Raising a lower bound with T1 and T2 operators, a few at a time: 6 electrons in 5 orbitals of the molecule CC1(C)NO1

The molecule C₃H₇NO (SMILES CC1(C)NO1, with its heavy atoms numbered from the left). Bond lengths in Å: C1–C2 1.51; C1–H6 1.09. We keep 6 electrons in 5 localized RHF/6-31G orbitals, and freeze the other 34. Filled in the mean field: 1 = σ(C1–C2), 2 = σ(C1–H6), 3 = p(O). Empty: 4 = σ*(C1–C2), 5 = σ*(C1–H6).

Let a_p and b_p remove an up and a down electron from orbital p, and E_pq = a_p†a_q + b_p†b_q. Then H = Σ h_pq E_pq + ½ Σ (pq|rs) (E_pq E_rs − δ_qr E_ps) is defined by these rounded integrals, with h_pq = h_qp and (pq|rs) = (qp|rs) = (rs|pq). Any others are set to zero. That can drop small repulsion integrals, apart from their mean field, which we add to h. With that and the rounding, this H is only a model of the active space. Energies are in millihartree.
h11 = −2824, h22 = −2531, h33 = −2265, h44 = −1876, h55 = −1659, h12 = −152, h13 = −41, h14 = −54, h15 = −48, h23 = 7, h24 = −83, h25 = −194, h34 = 18, h35 = 4, h45 = −35
(11|11) = 702, (11|22) = 405, (11|33) = 281, (11|44) = 636, (11|55) = 409, (22|22) = 679, (22|33) = 194, (22|44) = 417, (22|55) = 631, (33|33) = 783, (33|44) = 283, (33|55) = 192, (44|44) = 625, (44|55) = 424, (55|55) = 635
(12|12) = 17, (13|13) = 2, (14|14) = 154, (15|15) = 18, (24|24) = 21, (25|25) = 157, (34|34) = 7, (45|45) = 21
(11|12) = 15, (11|13) = −7, (11|14) = −22, (11|15) = 5, (11|23) = −2, (11|24) = 32, (11|25) = 93, (11|34) = −21, (11|45) = 8, (22|12) = 23, (22|13) = −9, (22|14) = 90, (22|15) = 25, (22|23) = −2, (22|24) = 10, (22|25) = −6, (22|34) = −16, (22|45) = 12, (33|12) = 4, (33|13) = 9, (33|14) = −44, (33|24) = 10, (33|25) = 15, (33|34) = 45, (33|35) = −4, (33|45) = 3, (44|12) = 10, (44|13) = −6, (44|14) = −10, (44|15) = 2, (44|23) = −2, (44|24) = 23, (44|25) = 100, (44|34) = −21, (44|45) = 2, (55|12) = 15, (55|13) = −10, (55|14) = 96, (55|15) = 18, (55|23) = −2, (55|24) = 4, (55|25) = −14, (55|34) = −17, (55|45) = 6
(12|14) = 9, (12|15) = 15, (12|24) = 16, (12|25) = 6, (12|45) = 15, (13|14) = −10, (13|25) = −4, (14|15) = 4, (14|24) = −5, (14|25) = 39, (14|34) = −5, (14|45) = −4, (15|24) = 14, (15|25) = −4, (15|35) = −2, (15|45) = 18, (23|24) = −2, (23|45) = −2, (24|25) = 6, (24|45) = 18, (25|34) = −6, (25|45) = −7, (35|45) = −2

E₀ is the lowest energy of this finite-basis H for 6 electrons with total spin 0. ⟨H⟩ is linear in the moments γ_pq = ⟨E_pq⟩ and Γ(pq|rs) = ⟨E_pq E_rs⟩ − δ_qr γ_ps, the spin-free one- and two-electron reduced density matrices (RDMs). As H is real, we can take the state to be real, with γ_pq = γ_qp and Γ(pq|rs) = Γ(rs|pq) = Γ(qp|sr). Minimizing ⟨H⟩ over all values of the moments that meet a chosen set of necessary conditions is a semidefinite program, and gives a lower bound (the variational 2-RDM method, or bootstrap).

Our operators are the excitations E_pq, the triplet excitations M_pq = √6 b_p†a_q, the singlet pairs S_pq = b_q a_p + b_p a_q, the triplet pairs T_pq = √6 a_q a_p, the hole pairs S† and T†, and c_p = √2 a_p and c†. The square roots only clear fractions. Averaging a state over all directions of its spin leaves γ and Γ unchanged, so we always do so, for trial states too. Then γ and Γ determine the averages of our operators' products, through ⟨a_p†a_q⟩ = γ_pq/2, ⟨a_p†b_r†b_s a_q⟩ = [2Γ(pq|rs) + Γ(ps|rq)]/6 and ⟨a_p†a_r†a_s a_q⟩ = [Γ(pq|rs) − Γ(ps|rq)]/6, and the same with a and b exchanged.

The N-representability conditions that we impose are:
- Sum rules, two for the number of electrons and one for the total spin: Σ γ_pp = 6, Σ_r Γ(pq|rr) = 5γ_pq and Σ_r Γ(pr|rq) = −γ_pq.
- The square O†O has ⟨O†O⟩ ≥ 0 for every real combination O of the operators in a chosen basis, so that their moment matrix ⟨A†B⟩ is positive semidefinite. It has a block for each type of operator, and the constant 1 counts as type E. Complete blocks give the P (S, T), Q (S†, T†) and G (E, M) conditions.

For a cubic operator O, the three-body terms cancel in the anticommutator {O†, O} = O†O + OO†, which we take as its square. So ⟨{O†, O}⟩ ≥ 0 is one more condition on the same moments (Erdahl). Cubic operators in the basis get blocks of their own, with entries ⟨{A†, B}⟩. The blocks Ec and Ma hold the products E_pq c_r (spin 1/2) and M_pq a_r (spin 3/2), and if complete they give the T2 condition. Sc and Ta hold S_pq c_r (spin 1/2) and T_pq a_r (spin 3/2), and give T1. Not all are independent, as S_pq c_r + S_qr c_p + S_rp c_q = 0.

This H is small enough to diagonalize, so we do that first. To make a trial state, we take the main kets of the exact lowest state, and optimize and round their amplitudes. This trial state, which we don't normalize, gives an upper bound. In its kets, pq creates the singlet pair a_p†b_q† + a_q†b_p†, and pp creates a_p†b_p†.
ψ = 1000|11 22 33⟩ − 91|11 33 55⟩ − 83|22 33 44⟩ + 11|12 33 45⟩ − 9|11 33 44⟩ − 8|14 25 33⟩ + 8|33 44 55⟩ − 7|12 33 44⟩ − 7|12 33 55⟩ − 7|22 33 55⟩ − 5|13 22 44⟩ − 3|11 22 44⟩ − 3|11 24 33⟩ + 3|11 25 34⟩ − 2|11 33 45⟩ − |11 25 33⟩ − |13 22 55⟩ + |14 22 33⟩ + |15 33 44⟩ − |22 33 45⟩ + |24 33 55⟩
Its energy is U ≈ −9623.779, and its correlation energy, counted from its first ket, is 30. The orbitals hold 1.98, 1.98, 2.00, 0.02 and 0.02 electrons. By the gap we mean U minus the lower bound, and by a gain or loss a rise or fall of the lower bound. We also use E₀ to judge our progress and decide when to stop.

We start with every linear and quadratic operator in the basis. The bound is then −9624.663.

At each step we look for single operators or small groups that would rule out the current minimizer, and shortlist them, mainly by cheap estimates that use ψ. We try each candidate by solving again, and keep the one that raises the bound most per operator. Those that we show or work through are picked afterwards: the winner, and a sample that favours large gains and violations. Choices are made before rounding, and ties or very near ties are broken arbitrarily. Gains, losses and computed bounds follow from the rounded gaps, so a very small gain or loss shows as zero. Moments, matrix entries, weights and other diagnostics are each rounded from unrounded values, so they can disagree in the last digits, or show as zero when small. Numbers are computed in floating point unless they are called proved. Proved bounds are rounded outwards, and the windows between them come from the printed numbers, as do percentages. By the minimizer we mean the optimal moments, taken near their analytic centre if they aren't unique.

The dual solution is a certificate: it writes ⟨H⟩ as the bound plus nonnegative terms, such as weighted squares. A term's slack is its value in ψ, so the slacks add up to the gap and show where the bound, or ψ, falls short. In a tight certificate, an operator's square can therefore have a large weight only if the operator nearly annihilates ψ. A certificate's split into squares isn't unique, so squares that we quote in different places can come from different splits. If a square averages to −v at the minimizer, forcing it up to zero should raise the bound by about kv²/2, where k is its stiffness. A new operator often gains more than that, since it allows other squares too. One extra solve gives the stiffness of every square: 1/k = gᵀ(∇²Φ)⁻¹g, where g is the gradient of that average with respect to the independent moments, and Φ = −μ Σ log det is the interior-point solver's barrier, summed over the blocks and scalar inequalities, at the central path's point with μ = gap/200.

Step 1. The gap is 0.884. We try 22 candidates, and show 9.
Slack in each block or other part of the certificate, leaving out any that rounds to zero: E 0.49, M 0.21, S 0.05, S† 0.04, T† 0.09.
Terms with most slack, taking at most one from each block: the square of E22 + 0.98 E55 + 0.46 E12 − 1.31 + … with weight 194 has 0.37; the square of M22 + 0.92 M25 + 0.89 M55 − 0.73 M14 + … with weight 29 has 0.19.
(a) The minimizer has Γ(44|55) = 0.0037 (0.0014 in ψ) and Γ(45|45) = 0.0047 (0.0030 in ψ; coefficient 21 in ⟨H⟩, counting every term with this moment). For A = M41a4, B = M42a5 and C = M52a4,
⟨{A†, A}⟩ = 3γ44 − Γ(11|44) − 2Γ(14|41) − 3Γ(44|44) = 0.0002
⟨{A†, B}⟩ = Γ(12|45) − Γ(15|42) = −0.0002, ⟨{B†, B}⟩ = 3γ44 − 2Γ(22|44) + Γ(22|55) − Γ(24|42) − Γ(25|52) − 2Γ(44|55) − Γ(45|54) = 0.0004
⟨{A†, C}⟩ = −2Γ(12|54) − Γ(14|52) = 0.014, ⟨{B†, C}⟩ = −3Γ(45|45) = −0.014, ⟨{C†, C}⟩ = 3γ55 + Γ(22|44) − 2Γ(22|55) − Γ(24|42) − Γ(25|52) − 2Γ(44|55) − Γ(45|54) = 0.09
So O = A − B − 0.3C has ⟨{O†, O}⟩ = −0.0077, against 0.00093 in ψ.
Adding M41a4, M42a5 and M52a4 would give the enlarged matrix the lowest eigenvalue −0.0036, whose eigenvector's square has stiffness 110000, which suggests a gain of 0.71. They gain 0.562, though none of them helps alone.
(b) The minimizer has Γ(45|54) = −0.0012 (0.0006 in ψ; coefficient 21 in ⟨H⟩). For A = E54c1, B = E21c1 and C = E45c1,
⟨{A†, A}⟩ = 2γ55 + Γ(11|44) − Γ(11|55) + 2Γ(45|54) = 0.0023
⟨{A†, B}⟩ = Γ(12|54) = −0.0113, ⟨{B†, B}⟩ = γ22 + Γ(11|11) − Γ(11|22) = 0.029
⟨{A†, C}⟩ = 2Γ(45|45) = 0.009, ⟨{B†, C}⟩ = Γ(12|45) = −0.001, ⟨{C†, C}⟩ = 2γ44 − Γ(11|44) + Γ(11|55) + 2Γ(45|54) = 0.06
So O = A + 0.3B − 0.1C has ⟨{O†, O}⟩ = −0.0030, against 0.00078 in ψ.
Adding E21c1, E45c1 and E54c1 would give eigenvalue −0.0030 and stiffness 82000, so we expect 0.37. They gain 0.295, though none of them helps alone.
Gains from other candidates: E12c4, E21c4 and E54c4 → 0.224; M12a4 and M22a5 → 0.157; M41a5, M51a4 and M52a5 → 0.560; S24c1 → 0.007; S24c5 → 0.013; S44c1, S45c2 and S55c1 → 0.415; S44c2, S45c1 and S55c2 → 0.423.
We keep M41a4, M42a5 and M52a4. Since M52a4 takes an electron from the nearly empty σ*(C1–C2), and its adjoint takes an electron from the nearly empty σ*(C1–H6), both nearly annihilate ψ, and its square averages to only 0.090 there. The new certificate has M52a4 in the square of M41a4 − 0.81 M42a5 − 0.23 M52a4, with weight 138, and its cross terms with M52a4 supply 62 of the coefficient 78 of Γ(14|52) in ⟨H⟩.

Step 2. The gap is 0.322. We try 38 candidates, and show 7.
Slack by part: E 0.189, M 0.024, S 0.011, S† 0.021, T† 0.033, Ma 0.044.
Terms with most slack: the square of E55 + E22 − 0.9 E25 − 1.47 + … with weight 122 has 0.11; the square of M41a4 − 0.81 M42a5 − 0.23 M52a4 with weight 138 has 0.044; the square of T14† + 0.75 T25† + 0.1 T24† − 0.1 T34† + … with weight 160 has 0.033.
The minimizer has γ15 = −0.012 (0.000 in ψ; coefficient −96 in ⟨H⟩) and Γ(44|55) = 0.0024 (0.0014 in ψ). For A = M41a4, B = M42a5, C = M52a4 and D = M12a4,
⟨{A†, A}⟩ = 3γ44 − Γ(11|44) − 2Γ(14|41) − 3Γ(44|44) = 0.00220
⟨{A†, B}⟩ = Γ(12|45) − Γ(15|42) = −0.00107, ⟨{B†, B}⟩ = 3γ44 − 2Γ(22|44) + Γ(22|55) − Γ(24|42) − Γ(25|52) − 2Γ(44|55) − Γ(45|54) = 0.0009
⟨{A†, C}⟩ = −2Γ(12|54) − Γ(14|52) = 0.0136, ⟨{B†, C}⟩ = −3Γ(45|45) = −0.0081, ⟨{C†, C}⟩ = 3γ55 + Γ(22|44) − 2Γ(22|55) − Γ(24|42) − Γ(25|52) − 2Γ(44|55) − Γ(45|54) = 0.089
⟨{A†, D}⟩ = −3Γ(12|14) = 0.0057, ⟨{B†, D}⟩ = −3Γ(14|54) = −0.0035, ⟨{C†, D}⟩ = 3γ15 − Γ(12|25) − Γ(14|45) − 2Γ(15|22) − 2Γ(15|44) = 0.000, ⟨{D†, D}⟩ = 3γ11 − 2Γ(11|22) − 2Γ(11|44) − Γ(12|21) − Γ(14|41) + Γ(22|44) − Γ(24|42) = 0.088
So O = A − 0.7B − 0.2C − 0.1D has ⟨{O†, O}⟩ = −0.00076, against 0.00066 in ψ.
Adding M12a4 would give eigenvalue −0.00049 and stiffness 190000, so we expect 0.023. It gains 0.048.
Other candidates:
add | lowest eigenvector of the enlarged matrix | eigenvalue −v | eigenvector's square in ψ | k | kv²/2 | gain
M11a4 | 0.8 M41a4 − 0.6 M42a5 − 0.2 M52a4 − 0.1 M11a4 | −0.000039 | 0.00021 | 3200000 | 0.002 | 0.005
M41a2 | 0.8 M41a4 − 0.6 M42a5 − 0.2 M52a4 + 0.012 M41a2 | −0.00079 | 0.00064 | 84000 | 0.026 | 0.059
M51a5 | 0.8 M51a5 − 0.5 M41a4 + 0.3 M52a4 − 0.04 M42a5 | −0.0013 | 0.00037 | 18000 | 0.015 | 0.019
S14c5, S44c2, S45c1 | 0.9 S45c1 − 0.4 S14c5 + 0.2 S44c2 | −0.0013 | 0.00026 | 18000 | 0.015 | 0.024
S15c4 | S15c4 | −0.00020 | 0.000090 | 33000 | 0.001 | 0.000
S44c2, S45c1 | S45c1 + 0.2 S44c2 | −0.0011 | 0.00022 | 27000 | 0.016 | 0.020
We keep M41a2, which takes two electrons from σ(C1–C2) and σ(C1–H6) and puts one into σ*(C1–C2).

Step 3. The gap is 0.263. We try 38 candidates, and show 9.
(a) The minimizer has Γ(12|54) = −0.0118 (−0.0102 in ψ; coefficient 30 in ⟨H⟩) and Γ(33|44) = 0.0309 (0.0304 in ψ). For A = M41a4, B = M31a3, C = M52a4 and D = M41a2,
⟨{A†, A}⟩ = 3γ44 − Γ(11|44) − 2Γ(14|41) − 3Γ(44|44) = 0.00239
⟨{A†, B}⟩ = −Γ(33|44) − 2Γ(34|43) = −0.000294, ⟨{B†, B}⟩ = 3γ33 − Γ(11|33) − 2Γ(13|31) − 3Γ(33|33) = 0.00030
⟨{A†, C}⟩ = −2Γ(12|54) − Γ(14|52) = 0.01417, ⟨{B†, C}⟩ = 0, ⟨{C†, C}⟩ = 3γ55 + Γ(22|44) − 2Γ(22|55) − Γ(24|42) − Γ(25|52) − 2Γ(44|55) − Γ(45|54) = 0.0900
⟨{A†, D}⟩ = Γ(11|24) − Γ(12|41) − 3Γ(24|44) = −0.018, ⟨{B†, D}⟩ = −2Γ(23|34) − Γ(24|33) = 0, ⟨{C†, D}⟩ = 3Γ(14|54) = 0.00, ⟨{D†, D}⟩ = 3γ44 + Γ(11|22) − 2Γ(11|44) − Γ(12|21) − Γ(14|41) − 2Γ(22|44) − Γ(24|42) = 5.90
So O = A + 0.7B − 0.16C + 0.003D has ⟨{O†, O}⟩ = −0.00016, against 0.00021 in ψ.
Adding M31a3 would give eigenvalue −0.00014 and stiffness 730000, so we expect 0.007. It gains 0.026.
(b) The minimizer has γ55 = 0.01806 (0.01783 in ψ). For A = S22c5 and B = S14c2,
⟨{A†, A}⟩ = 8 − 8γ22 − 4γ55 + 4Γ(22|22) + 4Γ(22|55) = 0.0000
⟨{A†, B}⟩ = −2Γ(12|45) − 2Γ(15|42) = 0.0023, ⟨{B†, B}⟩ = 4 − 2γ11 − 2γ22 − 2γ44 + Γ(11|22) + 2Γ(11|44) + 2Γ(14|41) + Γ(22|44) = 0.0034
So O = A − 0.5B has ⟨{O†, O}⟩ = −0.0015, against 0.00026 in ψ.
Adding S14c2 and S22c5 would give eigenvalue −0.0012 and stiffness 18000, so we expect 0.013. They gain 0.015, though neither helps alone.
(c) The minimizer has γ55 = 0.01806 (0.01783 in ψ). For A = S22c5 and B = S12c4,
⟨{A†, A}⟩ = 8 − 8γ22 − 4γ55 + 4Γ(22|22) + 4Γ(22|55) = 0.0000
⟨{A†, B}⟩ = 2Γ(12|45) = −0.0021, ⟨{B†, B}⟩ = 4 − 2γ11 − 2γ22 − 2γ44 + 2Γ(11|22) + Γ(11|44) + 2Γ(12|21) + Γ(22|44) = 0.005
So O = A + 0.3B has ⟨{O†, O}⟩ = −0.00081, against 0.00045 in ψ.
Adding S12c4 and S22c5 would give eigenvalue −0.00078 and stiffness 43000, so we expect 0.013. They gain 0.015, though neither helps alone.
Gains from other candidates: M11a3 → 0.014; M12a4 → 0.002; M13a4 → 0.003; M42a4 → 0.002; M43a4 → 0.018; M51a5 → 0.004.
We keep M31a3, which takes two electrons from σ(C1–C2) and p(O) and puts one into p(O). The new certificate has M31a3 in the square of M41a4 − 0.79 M42a5 + 0.76 M31a3 − 0.22 M52a4 + …, with weight 155.

Step 4. The gap is 0.237. We try 29 candidates.
Terms with most slack: the square of E25 − 0.97 E14 − 0.69 E55 + 0.8 + … with weight 159 has 0.08; the square of T14† + 0.74 T25† + 0.11 T24† + 0.09 T15† + … with weight 172 has 0.036.
As a check, we then solve for each operator not yet in block Ma, with these gains: M11a2 → 0.001; M11a3 → 0.000; M11a4 → 0.002; M11a5 → 0.000; M12a3 → 0.000; M12a4 → 0.002; M12a5 → 0.002; M13a4 → 0.000; M13a5 → 0.000; M14a5 → 0.017; M21a2 → 0.007; M21a3 → 0.000; M21a4 → 0.004; M21a5 → 0.000; M22a3 → 0.003; M22a4 → 0.000; M22a5 → 0.001; M23a4 → 0.000; M23a5 → 0.000; M24a5 → 0.001; M31a2 → 0.000; M31a4 → 0.000; M31a5 → 0.000; M32a3 → 0.000; M32a4 → 0.000; M32a5 → 0.000; M33a4 → 0.000; M33a5 → 0.000; M34a5 → 0.000; M41a3 → 0.000; M41a5 → 0.001; M42a3 → 0.000; M42a4 → 0.002; M43a4 → 0.003; M43a5 → 0.000; M44a5 → 0.000; M51a2 → 0.000; M51a3 → 0.000; M51a4 → 0.000; M51a5 → 0.007; M52a3 → 0.000; M52a5 → 0.001; M53a4 → 0.000; M53a5 → 0.000; M54a5 → 0.002.
The best of these is also the best of our candidates. We keep M14a5, which takes two electrons from σ*(C1–C2) and σ*(C1–H6) and puts one into σ(C1–C2).

Step 5. The gap is 0.220. We try 29 candidates, and show 9.
Slack by part: E 0.122, M 0.017, S 0.010, S† 0.009, T† 0.032, Ma 0.030.
(a) The minimizer has γ55 = 0.01814 (0.01783 in ψ). For A = S22c5 and B = S12c4,
⟨{A†, A}⟩ = 8 − 8γ22 − 4γ55 + 4Γ(22|22) + 4Γ(22|55) = 0.0001
⟨{A†, B}⟩ = 2Γ(12|45) = −0.0022, ⟨{B†, B}⟩ = 4 − 2γ11 − 2γ22 − 2γ44 + 2Γ(11|22) + Γ(11|44) + 2Γ(12|21) + Γ(22|44) = 0.0054
So O = A + 0.4B has ⟨{O†, O}⟩ = −0.00080, against 0.00042 in ψ.
Adding S12c4 and S22c5 would give eigenvalue −0.00072 and stiffness 55000, so we expect 0.014. They gain 0.016, though neither helps alone.
(b) The minimizer has Γ(44|55) = 0.0020 (0.0014 in ψ) and Γ(12|45) = −0.00110 (−0.00087 in ψ; coefficient 30 in ⟨H⟩). For A = M42a5 and B = M51a5,
⟨{A†, A}⟩ = 3γ44 − 2Γ(22|44) + Γ(22|55) − Γ(24|42) − Γ(25|52) − 2Γ(44|55) − Γ(45|54) = 0.00081
⟨{A†, B}⟩ = −2Γ(12|45) − Γ(15|42) = 0.00228, ⟨{B†, B}⟩ = 3γ55 − Γ(11|55) − 2Γ(15|51) − 3Γ(55|55) = 0.0047
So O = A − 0.5B has ⟨{O†, O}⟩ = −0.00030, against 0.00078 in ψ.
Adding M51a5 would give eigenvalue −0.00092 and stiffness 19000, so we expect 0.008. It gains 0.010.
(c) The minimizer has Γ(44|55) = 0.0020 (0.0014 in ψ). For A = M42a5, B = M41a4, C = M41a5 and D = M14a5,
⟨{A†, A}⟩ = 3γ44 − 2Γ(22|44) + Γ(22|55) − Γ(24|42) − Γ(25|52) − 2Γ(44|55) − Γ(45|54) = 0.00081
⟨{A†, B}⟩ = Γ(12|45) − Γ(15|42) = −0.00101, ⟨{B†, B}⟩ = 3γ44 − Γ(11|44) − 2Γ(14|41) − 3Γ(44|44) = 0.0024
⟨{A†, C}⟩ = −2Γ(12|44) + Γ(12|55) − Γ(14|42) − Γ(15|52) = 0.0008, ⟨{B†, C}⟩ = Γ(11|45) − Γ(14|51) − 3Γ(44|45) = 0.0003, ⟨{C†, C}⟩ = 3γ44 − 2Γ(11|44) + Γ(11|55) − Γ(14|41) − Γ(15|51) − 2Γ(44|55) − Γ(45|54) = 0.090
⟨{A†, D}⟩ = −3Γ(14|24) = −0.043, ⟨{B†, D}⟩ = 3Γ(14|15) = −0.007, ⟨{C†, D}⟩ = −3Γ(14|14) = 0.49, ⟨{D†, D}⟩ = 3γ11 − 2Γ(11|44) − 2Γ(11|55) − Γ(14|41) − Γ(15|51) + Γ(44|55) − Γ(45|54) = 5.90
So O = A + 0.4B − 0.1C + 0.016D has ⟨{O†, O}⟩ = −0.00042, against 0.00024 in ψ.
Adding M41a5 would give eigenvalue −0.00038 and stiffness 460000, so we expect 0.033. It gains 0.027.
Gains from other candidates: M21a2 → 0.010; M21a4 → 0.005; M22a5 → 0.003; M51a4 → 0.002; M53a5 → 0.002; S11c5 and S22c5 → 0.010.
We keep M41a5, which takes two electrons from σ(C1–C2) and σ*(C1–H6) and puts one into σ*(C1–C2). Since M41a5 takes an electron from the nearly empty σ*(C1–H6), and its adjoint puts an electron into the nearly full σ(C1–C2), both nearly annihilate ψ, and its square averages to only 0.090 there. The new certificate has M41a5 in the square of M42a5 + 0.25 M41a4 + 0.15 M31a3 − 0.07 M41a5 + …, with weight 110, and its cross terms with M41a5 supply 2.5 of the coefficient 6 of Γ(33|45) in ⟨H⟩.

Step 6. The gap is 0.193. We try 31 candidates, and show 9.
add | eigenvector | −v | in ψ | k | kv²/2 | gain
M12a5 | 0.9 M42a5 − 0.4 M12a5 − 0.2 M41a4 + 0.1 M52a4 + … | −0.00019 | 0.00015 | 500000 | 0.009 | 0.017
M21a2 | 0.8 M42a5 + 0.6 M21a2 + 0.2 M41a4 + 0.1 M31a3 + … | −0.00084 | 0.000072 | 47000 | 0.017 | 0.015
M21a4, M44a5 | 0.7 M21a4 + 0.6 M44a5 − 0.4 M42a5 − 0.2 M41a4 + … | −0.0013 | 0.00008 | 26000 | 0.022 | 0.020
M22a4 | M42a5 + 0.1 M41a4 − 0.08 M22a4 − 0.07 M41a5 + … | −0.000034 | 0.000087 | 1200000 | 0.001 | 0.002
M22a5 | 0.9 M42a5 + 0.3 M22a5 + 0.1 M52a4 − 0.08 M41a4 + … | −0.00026 | 0.00014 | 70000 | 0.002 | 0.009
M51a5 | 0.7 M51a5 − 0.6 M42a5 − 0.2 M41a4 + 0.1 M52a4 + … | −0.0012 | 0.00011 | 22000 | 0.016 | 0.015
M52a5 | 0.9 M52a5 − 0.5 M42a5 − 0.08 M41a5 − 0.04 M52a4 + … | −0.00064 | 0.000064 | 26000 | 0.005 | 0.009
M54a5 | 0.7 M42a5 − 0.6 M54a5 − 0.4 M41a4 + 0.1 M52a4 + … | −0.00035 | 0.00031 | 32000 | 0.002 | 0.004
S14c2, S22c5 | 0.9 S22c5 − 0.5 S14c2 | −0.0012 | 0.00022 | 22000 | 0.016 | 0.013
We keep M12a5, which takes two electrons from σ(C1–H6) and σ*(C1–H6) and puts one into σ(C1–C2). The new certificate has M12a5 in the square of M42a5 − 0.48 M41a4 − 0.27 M31a3 − 0.19 M12a5 + …, with weight 195, and its cross terms with M12a5 supply 152 of the coefficient 180 of Γ(14|22) in ⟨H⟩.

Step 7. The gap is 0.176. We try 34 candidates, and show 6.
Terms with most slack: the square of E25 + 0.18 E44 + 0.18 E11 − 0.13 E55 + … with weight 432 has 0.047; the square of T14† + 0.68 T25† + 0.11 T24† + 0.1 T15† + … with weight 110 has 0.025.
add | eigenvector | −v | in ψ | k | kv²/2 | gain
M11a2 | 0.8 M11a2 − 0.4 M42a5 + 0.3 M41a4 − 0.2 M12a5 + … | −0.00029 | 0.00019 | 52000 | 0.002 | 0.005
M42a4 | 0.7 M42a4 + 0.6 M42a5 + 0.3 M41a4 − 0.1 M12a5 + … | −0.00030 | 0.00012 | 24000 | 0.001 | 0.003
M51a4 | 0.7 M41a4 − 0.6 M42a5 + 0.3 M31a3 + 0.2 M51a4 + … | −0.000063 | 0.000080 | 230000 | <0.001 | 0.003
M51a5 | 0.7 M51a5 − 0.6 M42a5 + 0.1 M52a4 − 0.1 M41a4 + … | −0.0011 | 0.00011 | 24000 | 0.015 | 0.014
M54a5 | 0.7 M54a5 − 0.6 M12a5 − 0.2 M42a5 + 0.04 M41a4 + … | −0.0011 | 0.00008 | 43000 | 0.026 | 0.017
S14c2, S22c5 | 0.9 S22c5 − 0.5 S14c2 | −0.0012 | 0.00022 | 24000 | 0.017 | 0.012
We keep M54a5, which takes two electrons from σ*(C1–C2) and σ*(C1–H6) and puts one into σ*(C1–H6). The new certificate has M54a5 in the square of M54a5 − 0.91 M12a5 − 0.4 M42a5 + 0.23 M41a4 + …, with weight 13, and its cross terms with M54a5 supply 23 of the coefficient 30 of Γ(12|45) in ⟨H⟩.

Step 8. The gap is 0.159. We try 38 candidates, and show 6.
add | eigenvector | −v | in ψ | k | kv²/2 | gain
M21a4, M42a4 | 0.6 M21a4 − 0.6 M42a4 − 0.4 M41a4 + 0.2 M54a5 + … | −0.00058 | 0.00021 | 28000 | 0.005 | 0.010
M43a4 | 0.8 M41a4 + 0.6 M42a5 − 0.2 M43a4 − 0.09 M12a5 + … | −0.00012 | 0.00010 | 1100000 | 0.008 | 0.011
M51a5 | 0.8 M51a5 − 0.4 M12a5 − 0.4 M41a4 + 0.2 M52a4 + … | −0.00040 | 0.00014 | 16000 | 0.001 | 0.004
M52a5 | 0.8 M52a5 + 0.4 M54a5 − 0.4 M42a5 − 0.3 M12a5 + … | −0.00044 | 0.000056 | 29000 | 0.003 | 0.008
M53a5 | 0.7 M42a5 + 0.6 M41a4 + 0.2 M31a3 + 0.2 M53a5 + … | −0.000072 | 0.00011 | 1100000 | 0.003 | 0.007
S14c5, S44c2 | S14c5 − 0.2 S44c2 | −0.000085 | 0.000080 | 250000 | 0.001 | 0.002
We keep M43a4, which takes two electrons from p(O) and σ*(C1–C2) and puts one into σ*(C1–C2).

Step 9. The gap is 0.148. We try 37 candidates, and show 11.
Slack by part: E 0.078, M 0.008, S 0.008, S† 0.010, T† 0.022, Ma 0.022.
(a) The minimizer has Γ(15|22) = −0.005 (0.000 in ψ; coefficient 50 in ⟨H⟩). For A = M52a5, B = M12a5, C = M54a5 and D = M41a5,
⟨{A†, A}⟩ = 3γ55 − Γ(22|55) − 2Γ(25|52) − 3Γ(55|55) = 0.00137
⟨{A†, B}⟩ = 3γ15 − Γ(12|25) − 2Γ(15|22) − 3Γ(15|55) = 0.00057, ⟨{B†, B}⟩ = 3γ11 − 2Γ(11|22) − 2Γ(11|55) − Γ(12|21) − Γ(15|51) + Γ(22|55) − Γ(25|52) = 0.0009
⟨{A†, C}⟩ = −Γ(24|55) − 2Γ(25|54) = −0.00037, ⟨{B†, C}⟩ = −Γ(12|45) − 2Γ(15|42) = 0.0008, ⟨{C†, C}⟩ = 3γ55 − Γ(44|55) − 2Γ(45|54) − 3Γ(55|55) = 0.0008
⟨{A†, D}⟩ = −2Γ(12|54) − Γ(14|52) = 0.0121, ⟨{B†, D}⟩ = −3Γ(12|14) = 0.0021, ⟨{C†, D}⟩ = −3Γ(14|54) = −0.0008, ⟨{D†, D}⟩ = 3γ44 − 2Γ(11|44) + Γ(11|55) − Γ(14|41) − Γ(15|51) − 2Γ(44|55) − Γ(45|54) = 0.090
So O = A − 0.5B + 0.5C − 0.1D has ⟨{O†, O}⟩ = −0.00078, against 0.00010 in ψ.
Adding M52a5 would give eigenvalue −0.00062 and stiffness 28000, so we expect 0.005. It gains 0.011.
(b) The minimizer has Γ(12|54) = −0.0107 (−0.0102 in ψ; coefficient 30 in ⟨H⟩). For A = M51a5 and B = M52a4,
⟨{A†, A}⟩ = 3γ55 − Γ(11|55) − 2Γ(15|51) − 3Γ(55|55) = 0.00426
⟨{A†, B}⟩ = Γ(12|54) − Γ(14|52) = −0.01990, ⟨{B†, B}⟩ = 3γ55 + Γ(22|44) − 2Γ(22|55) − Γ(24|42) − Γ(25|52) − 2Γ(44|55) − Γ(45|54) = 0.0898
So O = A + 0.22B has ⟨{O†, O}⟩ = −0.00015, against 0.00021 in ψ.
Adding M51a5 would give eigenvalue −0.00059 and stiffness 13000, so we expect 0.002. It gains 0.005.
(c) The minimizer has γ44 = 0.01552 (0.01529 in ψ) and Γ(14|41) = −0.00022 (−0.00002 in ψ; coefficient 154 in ⟨H⟩). For A = S14c5 and B = S44c2,
⟨{A†, A}⟩ = 4 − 2γ11 − 2γ44 − 2γ55 + 2Γ(11|44) + Γ(11|55) + 2Γ(14|41) + Γ(44|55) = 0.00273
⟨{A†, B}⟩ = 2Γ(14|52) = 0.01849, ⟨{B†, B}⟩ = 8 − 4γ22 − 8γ44 + 4Γ(22|44) + 4Γ(44|44) = 0.1198
So O = A − 0.15B has ⟨{O†, O}⟩ = −0.00012, against 0.000084 in ψ.
Adding S14c5 and S44c2 would give eigenvalue −0.00012 and stiffness 240000, so we expect 0.002. They gain 0.002, though neither helps alone.
Gains from other candidates: M21a4 → 0.009; M21a4, M42a4 and M52a5 → 0.018; M22a4 → 0.007; M22a5 → 0.006; M24a5 → 0.009; M31a4 → 0.001; M32a5 → 0.001; M51a4 → 0.006.
We keep M52a5, which takes two electrons from σ(C1–H6) and σ*(C1–H6) and puts one into σ*(C1–H6). To see why M52a5 and M14a5 go together, note that (M52a5)†|12 33 45⟩ = (M14a5)†|11 22 33⟩. These kets have amplitudes 11 and 1000 in ψ, so they cancel in the adjoint of M52a5 − 0.011 M14a5. Its square averages to 0.00074 in ψ, against 0.0015 for M52a5 alone. The new certificate has M52a5 in the square of M41a4 − 0.42 M52a5 + 0.3 M31a3 + 0.05 M12a5 + 0.008 M14a5 + …, with weight 174, and its cross terms with M52a5 supply 15 of the coefficient 50 of Γ(15|22) in ⟨H⟩.

Step 10. The gap is 0.137. We try 40 candidates.
As a check, we then solve for each operator not yet in block Ma, with these gains: M11a2 → 0.001; M11a3 → 0.001; M11a4 → 0.009; M11a5 → 0.002; M12a3 → 0.001; M12a4 → 0.002; M13a4 → 0.001; M13a5 → 0.001; M21a2 → 0.001; M21a3 → 0.000; M21a4 → 0.005; M21a5 → 0.008; M22a3 → 0.001; M22a4 → 0.009; M22a5 → 0.006; M23a4 → 0.001; M23a5 → 0.001; M24a5 → 0.011; M31a2 → 0.000; M31a4 → 0.001; M31a5 → 0.000; M32a3 → 0.001; M32a4 → 0.000; M32a5 → 0.001; M33a4 → 0.001; M33a5 → 0.000; M34a5 → 0.001; M41a3 → 0.001; M42a3 → 0.001; M42a4 → 0.001; M43a5 → 0.001; M44a5 → 0.004; M51a2 → 0.002; M51a3 → 0.000; M51a4 → 0.007; M51a5 → 0.001; M52a3 → 0.001; M53a4 → 0.000; M53a5 → 0.001.
The best of these is also the best of our candidates. We keep M24a5, which takes two electrons from σ*(C1–C2) and σ*(C1–H6) and puts one into σ(C1–H6).

Step 11. The gap is 0.126. We try 37 candidates, and show 12.
(a) The minimizer has Γ(15|22) = −0.005 (0.000 in ψ; coefficient 50 in ⟨H⟩). For A = M52a5, B = M12a5, C = M21a5 and D = M41a5,
⟨{A†, A}⟩ = 3γ55 − Γ(22|55) − 2Γ(25|52) − 3Γ(55|55) = 0.00154
⟨{A†, B}⟩ = 3γ15 − Γ(12|25) − 2Γ(15|22) − 3Γ(15|55) = 0.000310, ⟨{B†, B}⟩ = 3γ11 − 2Γ(11|22) − 2Γ(11|55) − Γ(12|21) − Γ(15|51) + Γ(22|55) − Γ(25|52) = 0.00085
⟨{A†, C}⟩ = −3Γ(12|52) = 0.00146, ⟨{B†, C}⟩ = −3Γ(12|12) = −0.00797, ⟨{C†, C}⟩ = 3γ22 − 2Γ(11|22) + Γ(11|55) − Γ(12|21) − Γ(15|51) − 2Γ(22|55) − Γ(25|52) = 0.090
⟨{A†, D}⟩ = −2Γ(12|54) − Γ(14|52) = 0.01152, ⟨{B†, D}⟩ = −3Γ(12|14) = 0.00218, ⟨{C†, D}⟩ = 3γ24 − 2Γ(11|24) − Γ(12|41) − 2Γ(24|55) − Γ(25|54) = 0.0003, ⟨{D†, D}⟩ = 3γ44 − 2Γ(11|44) + Γ(11|55) − Γ(14|41) − Γ(15|51) − 2Γ(44|55) − Γ(45|54) = 0.090
So O = A − 0.9B − 0.1C − 0.1D has ⟨{O†, O}⟩ = −0.00016, against 0.00015 in ψ.
Adding M21a5 would give eigenvalue −0.00020 and stiffness 130000, so we expect 0.003. It gains 0.008.
(b) For A = S22c5, B = S24c5 and C = S11c5,
⟨{A†, A}⟩ = 8 − 8γ22 − 4γ55 + 4Γ(22|22) + 4Γ(22|55) = 0.00113
⟨{A†, B}⟩ = −4γ24 + 4Γ(22|24) + 2Γ(24|55) = 0.00032, ⟨{B†, B}⟩ = 4 − 2γ22 − 2γ44 − 2γ55 + 2Γ(22|44) + Γ(22|55) + 2Γ(24|42) + Γ(44|55) = 0.00028
⟨{A†, C}⟩ = 4Γ(12|12) = 0.0106, ⟨{B†, C}⟩ = 4Γ(12|14) = −0.0029, ⟨{C†, C}⟩ = 8 − 8γ11 − 4γ55 + 4Γ(11|11) + 4Γ(11|55) = 0.120
So O = A − B − 0.1C has ⟨{O†, O}⟩ = −0.00073, against 0.00025 in ψ.
Adding S11c5, S22c5 and S24c5 would give eigenvalue −0.00038 and stiffness 16000, so we expect 0.001. They gain 0.001.
Gains from other candidates: M11a4 → 0.006; M21a5, M22a5 and M44a5 → 0.019; M22a4 → 0.006; M22a5 → 0.004; M22a5 and M44a5 → 0.008; M31a2 → 0.000; M32a3 → 0.000; M32a5 → 0.000; M42a4 → 0.001; M44a5 → 0.003.
We keep M21a5, which takes two electrons from σ(C1–C2) and σ*(C1–H6) and puts one into σ(C1–H6).

In tables, O combines the new operators, and perhaps some already in the basis, so that its square has a negative average at the minimizer.

Steps 12 to 14, showing only what we keep:
step | gap | add | O | ⟨{O†, O}⟩ | in ψ | gain
12 | 0.118 | M12a4, M22a5 | M12a5 − 0.5 M22a5 − 0.2 M52a5 + 0.1 M21a5 + 0.07 M12a4 | −0.00010 | 0.00011 | 0.012
13 | 0.106 | M51a2 | M22a5 − 0.13 M12a4 + 0.1 M21a5 − 0.016 M51a2 − 0.003 M24a5 | −0.000065 | 0.000019 | 0.010
14 | 0.096 | M11a2, M11a5, M12a3 | M11a2 + 0.7 M52a5 + 0.1 M11a5 + 0.1 M12a3 | −0.00029 | 0.00015 | 0.020

With 19 operators added, the bound is −9623.855 and the gap is 0.076. We stop here, because little is left to gain in this way.

To judge what completing one block would gain, we can add up kv²/2 over the negative eigenvectors that it would have at the last minimizer:
block | lowest eigenvalue | Σ kv²/2 | gain
Ec | −0.00041 | 0.054 | 0.057
Ma | −0.00026 | 0.015 | 0.036
Sc | −0.00030 | 0.010 | 0.029
Ta | 0 | 0 | 0.000
Completing every cubic block would leave a gap of 0.019.

Call an orbital full if it holds over 1.5 electrons in ψ, empty if under 0.5, and otherwise half-full. This is what the bound loses when a whole class of operators is taken out of the basis, leaving aside the constant and any linear operators:
block | takes electrons from | puts them into | operators | loss
Ma | full, full | full | 3 | 0.020
Ma | empty, full | full | 5 | 0.067
Ma | empty, empty | full | 2 | 0.045
Ma | full, full | empty | 2 | 0.034
Ma | empty, full | empty | 6 | 0.176
Ma | empty, empty | empty | 1 | 0.008

A cheaper search takes the candidate with the highest score per operator at each step, without trying the others. Let −v be the lowest eigenvalue that the candidate's block would have at the minimizer, and s the average in ψ of that eigenvector's square. To offset the factors √6, we divide the violations in blocks Ma and Ta by 1.5 before comparing them. From the same start, each score picks up to 13 operators, and stops sooner if it finds no candidate that fits. These are its picks, and the gap after each:
By the violation v: S44c2, S45c1 and S55c2 → 0.461; S15c4 → 0.299; S55c4 → 0.247; S24c1 → 0.232; S24c5 → 0.224; S22c1 → 0.210; S55c1 → 0.157; S15c2 → 0.152; S35c4 → 0.133; S45c2 → 0.130; S44c5 → 0.124.
By the relative violation v/(v + s): S15c4 → 0.878; S24c5 → 0.848; S44c5 → 0.834; S22c5 → 0.782; S15c2 → 0.770; S11c5 → 0.722; S24c1 → 0.632; S14c2 → 0.343; S45c2 → 0.323; S55c1 → 0.230; S44c1 → 0.178; S11c4 → 0.168; S55c4 → 0.155.
By their product v²/(v + s): S44c2, S45c1 and S55c2 → 0.461; S15c4 → 0.299; S24c5 → 0.284; S55c4 → 0.236; S24c1 → 0.224; S14c2 and S22c5 → 0.190; S25c1 → 0.174; S11c4 → 0.168; S35c4 → 0.157; S25c4 → 0.144.
By the estimate kv²/2, capped at gap × v/(v + s): M41a5, M51a4 and M52a5 → 0.324; M51a2 → 0.261; M12a5 and M22a4 → 0.230; M53a4 → 0.211; M12a4 and M22a5 → 0.192; M41a2 → 0.183; M11a4 → 0.169; M41a3 → 0.155; M21a4 → 0.141.
The search above left 0.118 after 13 operators.

The sum-of-squares certificate for the conditions that we chose, rounded to rational numbers and verified in exact arithmetic, proves E₀ ≥ −9623.856. These are some of its main squares:
weight | operator | slack
472 | E25 + 0.16 E14 + 0.11 E22 − 0.42 + … | 0.028
221 | S11† + 0.14 S12† − 0.1 S34† + 0.08 S44† + … | 0.002
174 | M11a2 − 0.22 M52a5 − 0.12 M22a5 + 0.12 M41a5 + … | 0.003
169 | M42a5 − 0.22 M12a5 − 0.12 M31a3 + 0.07 M52a4 + … | 0.003
115 | M22a5 + 0.38 M52a5 − 0.33 M11a5 − 0.19 M12a4 + … | 0.002
95 | M41a4 − 0.63 M52a5 + 0.36 M31a3 + 0.22 M12a5 + … | 0.002
Note that S11†|22 33 44⟩ = S44†|11 22 33⟩. These kets have amplitudes −83 and 1000 in ψ, so they cancel in S11† + 0.083 S44†. Its square averages to 0.00021 in ψ, against 0.028 for S11† alone.

With the trial state, we have proved −9623.856 ≤ E₀ ≤ −9623.779, a window of 0.077, or 0.26% of ψ's correlation energy. Our earlier diagonalization gave E₀ ≈ −9623.798, so the lower bound is off by 0.058 and the upper by 0.019.